Is there a gap in a qutrit chain with the moves 02 ↔ 11 and 12 ↔ 21?

Each site of an infinite chain has the states |0⟩, |1⟩, |2⟩, and H = Σhᵢ, where hᵢ acts on 2 consecutive sites as P₁ + P₂ + P₃, with orthogonal projectors on
P₁: |02⟩ − 2|11⟩
P₂: 3|12⟩ − |21⟩
P₃: the span of |00⟩, |01⟩, |20⟩
Bound Δ, the infimum of the positive spectrum over all finite defects and domain walls between zero-energy states.

All bounds are rounded outwards (lower ones down, upper ones up). The percentage width comes from the printed bounds, as does the percentage after “at least”, which is rounded down.

The moves conserve the count N(1) + 2N(2). Up to period 3, the repeating pattern on which no term acts is 2.

Upper bounds. H maps a finite defect in such patterns only to other shapes and positions of it, and any positive level among these is at least Δ (z is the Bloch phase per step, tried at ±1). A search of hundreds of defects for low levels gave these examples:
- …222 1 222… only hops, in steps of 1. On it 10H = 10 − 3z − 3z⁻¹. At z = 1 this is 2/5.
- …222 01 222… reaches more than 1000 shapes. Keeping 3, 10, 40, 200, 1000 of them, always adding the narrowest neighbour (widths up to 3, 5, 9, 20, 45), and minimizing ⟨H²⟩/⟨H⟩, which ignores zero modes, gives Δ ≤ 1.96, 0.1848, 0.1786, 0.1786, 0.1786, the last at z = 1.

On 3 sites, h₁+h₂ splits the strings on which it acts into connected classes:
000 (and 3 more with this spectrum): 2
002 011: [[6,−2], [−2,9]]/5, eigenvalues 1, 2
010 (and 3 more with this spectrum): 1
012 021 102 111: [[19,−3,0,0], [−3,3,0,−4], [0,0,2,−4], [0,−4,−4,16]]/10, characteristic polynomial (25x² − 50x + 1)(5x² − 10x + 2), eigenvalues (5 − 2√6)/5, (5 − √15)/5, (5 + √15)/5, (5 + 2√6)/5
020 110: [[6,−2], [−2,4]]/5, characteristic polynomial 5x² − 10x + 4, eigenvalues (5 − √5)/5, (5 + √5)/5
022 112 121 202 211: [[2,−4,0,0,0], [−4,17,−3,0,0], [0,−3,10,0,−3], [0,0,0,12,−4], [0,0,−3,−4,9]]/10, characteristic polynomial (x − 1)(2500x⁴ − 10000x³ + 12275x² − 4550x + 324), eigenvalues 0.0927, 0.484, 1, 1.52, …
120 210: [[19,−3], [−3,1]]/10, characteristic polynomial 10x² − 20x + 1, eigenvalues (10 − 3√10)/10, (10 + 3√10)/10
122 212 221: [[9,−3,0], [−3,10,−3], [0,−3,1]]/10, eigenvalues 0, 7/10, 13/10

A short certificate, checked exactly, is M = 0.31{h₁,h₂} + 0.41{h₂,h₃} + 0.28{h₃,h₄} + 0.45{h₁,h₃} + 0.55{h₂,h₄} + {h₁,h₄} + ΣᵢΣ_P aᵢ(P) Pᵢ ≥ 0, where h = ΣP:
projector | a₁, a₂, a₃, a₄ | 1 − Σa
P₁ | 0.17, 0.32, 0.34, 0.06 | 0.11
P₂ | 0.04, 0.46, 0.36, 0.03 | 0.11
P₃ | 0.02, 0.23, 0.45, 0.19 | 0.11
The anticommutators have total weight 1 at each distance up to 3, as in H², and farther terms commute and have products ≥ 0. So the translates of M add up to at most H² − 0.11H, and Δ ≥ 0.11.

Lower bounds. Let εₘ be the least nonzero level of m consecutive terms with open ends. Terms more than 1 apart commute, so their products are ≥ 0, and ‖h‖ ≤ 1. Squaring the block and adding its translates, as Knabe did, then gives Δ ≥ (mεₘ − 1)/(m − 1), which no length below makes positive. More flexibly, a semidefinite program makes Σᵢⱼhᵢhⱼ/(m − |i − j|) − γΣhᵢ/m + Y⊗1 − 1⊗Y ≥ 0 on the block, where Y acts on the excited states of m − 1 terms, within each class of strings that they connect. Over all translates Y cancels and only distant products are missing, so H² ≥ γH and Δ ≥ γ.
m | largest matrix | εₘ ≥ | in the class of | unknowns in Y | γ | seconds
2 | 5 | 0.0202 | 012 | 5 | fails (≈ −0.68) | 0.02
3 | 12 | 0.0525 | 1220 | 45 | 0.0238 | 0.09
4 | 30 | 0.0526 | 12220 | 253 | 0.163 | 0.3
5 | 76 | 0.0526 | 122220 | 1553 | 0.1761 | 2
6 | 196 | 0.0526 | 1222220 | – | not run | 0.2

What mattered at m = 5. Each version of that inequality is limited by a worst block state (uncertified), whose products at distance 0, 1, … add up to about the best γ, in units of its energy. With Y = 0 it has ≈0, ≈0, 1, 51, 48% of its energy on successive terms, whereas Y forces equal shares.
version | % of its energy in the leading parts of h | products by distance | γ
Y = 0 | P₂: 52, P₃: 48 | 1.000, −1.207, 0.032, 0.001, ≈0 | none
no products beyond distance 1 | P₁: 56, P₃: 26, P₂: 18 | 1.000, −1.199 | none
full | P₁: 54, P₂: 30, P₃: 16 | 1.000, −1.079, 0.238, 0.016, 0.001 | 0.1761

So 0.1761 ≤ Δ ≤ 0.1786, a width of 1.4% of the upper bound. The level ε₆ ≤ 0.0527, with ≈0, ≈0, ≈0, 1, 51, 48% of its energy on successive terms, lies at least 70% below Δ: the ends put it inside the bulk gap.